Glauber dynamics of the Ising model with mixed couplings in a field on the square lattice with diagonals

Every site of the square lattice with diagonals (each site has 4 axial bonds and 4 diagonal bonds) has a spin + or −. A configuration's weight has a factor 10/9 per axial bond with equal spins, 3/5 per diagonal bond with equal spins and 2 per +. At rate 1 each site is redrawn given the rest. Bound the generator's least nonzero decay rate Δ, for all large periodic systems whose sides are multiples of 6 cells.

All bounds and ranges are rounded outwards (lower limits down, upper ones up). The percentage width comes from the printed bounds.

Dobrushin's bound. A one-site difference between two coupled copies heals at rate 1. It spreads to a neighbour no faster than its influence, the total variation by which it changes that neighbour's law. So Δ ≥ 1 − Σ influence. Throughout, outside neighbours are treated as independent, even if shared or adjacent, which only adds cases. A site's law, as one neighbour (the partner) changes, with one row for each value of its odds:
other neighbours | odds +:− without the partner | P(+) if the partner is +, − | influence (decimals rounded up)
axial bond (largest only):
axial +++, diagonal +++− | 80:81 | 800/1529, 8/17 | 0.0527
axial +++, diagonal ++−− | 2000:729 | 20000/26561, 200/281 | 0.0413
axial ++−, diagonal +++− | 4:5 | 8/17, 18/43 | 38/731
axial ++−, diagonal ++−− | 20:9 | 200/281, 2/3 | 38/843
axial +−−, diagonal +++− | 81:125 | 18/43, 729/1979 | 0.0503
axial +−−, diagonal ++−− | 9:5 | 2/3, 81/131 | 19/393
axial −−−, diagonal +++− | 6561:12500 | 729/1979, 59049/184049 | 0.0476
axial −−−, diagonal ++−− | 729:500 | 81/131, 6561/11561 | 0.0509
diagonal bond (largest only):
axial ++++, diagonal +++ | 160:243 | 32/113, 800/1529 | 0.2401
axial ++++, diagonal ++− | 4000:2187 | 800/1529, 20000/26561 | 0.2298
axial +++−, diagonal +++ | 8:15 | 8/33, 8/17 | 128/561
axial +++−, diagonal ++− | 40:27 | 8/17, 200/281 | 1152/4777
axial ++−−, diagonal ++− | 6:5 | 18/43, 2/3 | 32/129
axial +−−−, diagonal ++− | 243:250 | 729/1979, 81/131 | 0.2500
axial −−−−, diagonal ++− | 19683:25000 | 59049/184049, 6561/11561 | 0.2467
axial −−−−, diagonal +−− | 2187:1000 | 6561/11561, 729/929 | 0.2173
With the largest influences rounded up, 1 − (4·0.0527 + 4·1/4) is about −0.21, so it fails.

Pairs. Minus the generator is a sum H of projectors hₓ = 1 − (conditional average over site x), which commute unless adjacent, so H² ≥ H + Σ{h,h′} over bonds. Also {h,h′} ≥ −c(h + h′), with c the two sites' maximal correlation given the rest. The largest distinct values:
bond | their odds without each other | joint weights | c²
axial | 80:81, 80:81 | [[6400,5832], [5832,6561]] | 0.00277
diagonal | 243:250, 243:250 | [[59049,101250], [101250,62500]] | 0.0625
So the largest c on each bond equals the largest influence, and this gains nothing on Dobrushin.

Clusters. A semidefinite program shares the products in H² among the bonds and the connected sets of k sites, so that each set's Σb{h,h′} + Σah is ≥ 0 for every boundary. Then Δ ≥ 1 − Σa, summed over the sets that contain a site.
k | shapes | boundary cases | Δ ≥ (each a constant) | Δ ≥ (each a depends on the neighbours) | unknowns in the latter | seconds
2 | 2 | 420 | fails (≈ −0.21) | fails (≈ −0.064) | 80 | 0.2
3 | 4 | 15160 | 0.00531 | 0.119 | 512 | 49
Without the positive products of non-neighbours, k = 3 gives 0.115.

Upper bound. Δ ≤ ⟨H²⟩/⟨H⟩ for any test function. Take Σεₓuₓ, with u = 1, −1 on +, − and ε having phases in multiples of π/3 whose differences have mean cosine 0 on axial bonds and −1 on diagonal bonds (averaging over the pattern's symmetric images gives every such bond that mean). With dₓ = hₓuₓ, the ratio is 1 + 2Σ_bonds Re(ε*ε′)⟨dd′⟩/Σ_sites |ε|²⟨d²⟩. Each average lies between its extremes over all boundary conditions of a surrounding patch:
patch | ⟨d²⟩ | ⟨dd′⟩ axial | ⟨dd′⟩ diagonal | Δ ≤
14 sites (0.06 s) | 0.483 to 0.841 | −0.0401 to −0.0135 | 0.101 to 0.194 | 0.520
20 sites (1 s) | 0.537 to 0.827 | −0.0362 to −0.0162 | 0.109 to 0.185 | 0.473
Per cell, the last is 1 + (−4·0.109)/(0.827). So 0.119 ≤ Δ ≤ 0.473, a width of 75% of the upper bound.